Traces of powers of H for five Pauli strings on four qubits

Each site has a spin ½ with Pauli matrices X, Y, Z, and a string is a product of these. From symmetries and four moments of the spectrum, bound the lowest eigenvalue E₀ of
  (a) H = −X₁ + Z₁Z₂ − 2X₁X₃ − 3X₁Y₃ + 3X₃X₄
  (b) H = −X₁ − 3Z₁Z₂ + 3X₁X₃ + 2X₁Y₃ − 3X₃X₄
  (c) H = −X₁ − Z₁Z₂ + X₁X₃ + X₁Y₃ − X₃X₄

Bounds are rounded outwards (lower ones down, upper ones up). Percentages come from the rounded numbers as printed.

(a) Let τ be the trace divided by 16, which picks out the constant term. Then τ(H) = 0 and τ(H²) = 1 + 1 + 4 + 9 + 9 = 24. The commuting pairs give
  2(−X₁)(−2X₁X₃) = 4X₃
  2(−X₁)(−3X₁Y₃) = 6Y₃
  2(−X₁)(3X₃X₄) = −6X₁X₃X₄
  2(Z₁Z₂)(3X₃X₄) = 6Z₁Z₂X₃X₄
  2(−2X₁X₃)(3X₃X₄) = −12X₁X₄
so H² = 24 + 4X₃ + 6Y₃ − 6X₁X₃X₄ + 6Z₁Z₂X₃X₄ − 12X₁X₄. Pairing equal strings, τ(H³) = 0 and τ(H⁴) = 24² + 4² + 6² + 6² + 6² + 12² = 844.

By Samuelson's inequality, a value taken by a fraction w of a list is within √(variance·(1/w − 1)) of its mean. With w = 1/16, E₀ ≥ −√(24·15) = −6√10 ≥ −18.9737. But Z₂ and X₁X₂ commute with H and anticommute with each other, so every level is at least double. Then w = 1/8 and E₀ ≥ −2√42 ≥ −12.9615.

The string Y₁Y₄ anticommutes with every term, so −E₀ is a level of equal multiplicity, and E₀² fills at least 1/4 of the spectrum of H². For H², the variance is τ(H⁴) − τ(H²)². Here the mean is 24 and the variance is 844 − 576 = 268. So E₀² ≤ 24 + √(268·3) = 24 + 2√201, and E₀ ≥ −7.2357.

The best mixed state proportional to (H − b)² has as its energy the lower root of τ(H²)x² − τ(H³)x − τ(H²)². From 24x² − 576 = 0, E₀ ≤ −2√6 ≤ −4.8989. To do better, start from the uniform mixture with X₁ = X₃ = 1, X₄ = −1. With c = cos θ and s = sin θ, U = exp(iθG/2) has U†PU = cP + i·sPG if P anticommutes with G. Apply U in turn for
  G = Z₃, c₁ = 15/17, s₁ = −8/17
  G = Y₁Z₂X₃, c₂ = 24/25, s₂ = −7/25
Only products of the fixed strings have nonzero means in the starting state, so ⟨X₁⟩ = c₂ = 24/25, ⟨Z₁Z₂⟩ = c₁s₂ = −21/85, ⟨X₁X₃⟩ = c₁c₂ = 72/85, ⟨X₁Y₃⟩ = −s₁ = 8/17, ⟨X₃X₄⟩ = −c₁ = −15/17. This gives ⟨H⟩ = −24/25 − 21/85 − 2·(72/85) − 3·(8/17) + 3·(−15/17) = −6.96.

Hence −7.2357 ≤ E₀ ≤ −6.96, a gap of 4.0% of the trial energy's depth below the spectrum's mean (at 0). Numerically (uncertified) E₀ ≈ −6.9674, so the lower bound has 97% of the slack.

(b) Here τ(H²) = 1 + 9 + 9 + 4 + 9 = 32. The commuting pairs give
  2(−X₁)(3X₁X₃) = −6X₃
  2(−X₁)(2X₁Y₃) = −4Y₃
  2(−X₁)(−3X₃X₄) = 6X₁X₃X₄
  2(−3Z₁Z₂)(−3X₃X₄) = 18Z₁Z₂X₃X₄
  2(3X₁X₃)(−3X₃X₄) = −18X₁X₄
so H² = 32 − 6X₃ − 4Y₃ + 6X₁X₃X₄ + 18Z₁Z₂X₃X₄ − 18X₁X₄. Pairing equal strings, τ(H³) = 0 and τ(H⁴) = 32² + 6² + 4² + 6² + 18² + 18² = 1760.

With w = 1/16, E₀ ≥ −√(32·15) = −4√30 ≥ −21.9090. Again every level is at least double. Then w = 1/8 and E₀ ≥ −4√14 ≥ −14.9667.

The string Y₁Y₄ anticommutes with every term, so E₀² fills at least 1/4 of the spectrum of H². Here the mean is 32 and the variance is 1760 − 1024 = 736. So E₀² ≤ 32 + √(736·3) = 32 + 4√138, and E₀ ≥ −8.8876.

From 32x² − 1024 = 0, E₀ ≤ −4√2 ≤ −5.6568. To do better, start from the uniform mixture with X₁ = 1, X₃ = X₄ = −1. Apply U in turn for
  G = Y₁Z₂, c₁ = 4/5, s₁ = 3/5
  G = X₁Z₃X₄, c₂ = 24/25, s₂ = 7/25
Then ⟨X₁⟩ = c₁ = 4/5, ⟨Z₁Z₂⟩ = s₁c₂ = 72/125, ⟨X₁X₃⟩ = −c₁c₂ = −96/125, ⟨X₁Y₃⟩ = −s₂ = −7/25, ⟨X₃X₄⟩ = c₂ = 24/25. This gives ⟨H⟩ = −4/5 − 3·(72/125) + 3·(−96/125) + 2·(−7/25) − 3·(24/25) = −8.272.

Hence −8.8876 ≤ E₀ ≤ −8.272, a gap of 7.4% of the trial energy's depth below the spectrum's mean (at 0). Numerically E₀ ≈ −8.2762, so the lower bound has over 99% of the slack.

(c) Here τ(H²) = 1 + 1 + 1 + 1 + 1 = 5. The commuting pairs give
  2(−X₁)(X₁X₃) = −2X₃
  2(−X₁)(X₁Y₃) = −2Y₃
  2(−X₁)(−X₃X₄) = 2X₁X₃X₄
  2(−Z₁Z₂)(−X₃X₄) = 2Z₁Z₂X₃X₄
  2(X₁X₃)(−X₃X₄) = −2X₁X₄
so H² = 5 − 2X₃ − 2Y₃ + 2X₁X₃X₄ + 2Z₁Z₂X₃X₄ − 2X₁X₄. Pairing equal strings, τ(H³) = 0 and τ(H⁴) = 5² + 2² + 2² + 2² + 2² + 2² = 45.

With w = 1/16, E₀ ≥ −√(5·15) = −5√3 ≥ −8.6603. Again every level is at least double. Then w = 1/8 and E₀ ≥ −√35 ≥ −5.9161.

The string Y₁Y₄ anticommutes with every term, so E₀² fills at least 1/4 of the spectrum of H². Here the mean is 5 and the variance is 45 − 25 = 20. So E₀² ≤ 5 + √(20·3) = 5 + 2√15, and E₀ ≥ −3.5702.

From 5x² − 25 = 0, E₀ ≤ −√5 ≤ −2.2360. To do better, take these blocks side by side (unnormalized, with Z = 1 on ↑):
  3|↑↑⟩ + 2|↓↑⟩ on sites 1 and 2, with ⟨X₁⟩ = 12/13, ⟨Z₁Z₂⟩ = 5/13
  7|↑↑⟩ − 7|↑↓⟩ + (−6 − 3i)|↓↑⟩ + (6 + 3i)|↓↓⟩ on sites 3 and 4, with ⟨X₃⟩ = −42/47, ⟨Y₃⟩ = −21/47, ⟨X₃X₄⟩ = 42/47
A term's mean is the product of its parts' means in the blocks. This gives ⟨H⟩ = −12/13 − 5/13 + (12/13)·(−42/47) + (12/13)·(−21/47) − 42/47 = −2101/611 ≤ −3.4386.

Hence −3.5702 ≤ E₀ ≤ −3.4386, a gap of 3.8% of the trial energy's depth below the spectrum's mean (at 0). Numerically E₀ ≈ −3.4495, so the lower bound has 92% of the slack.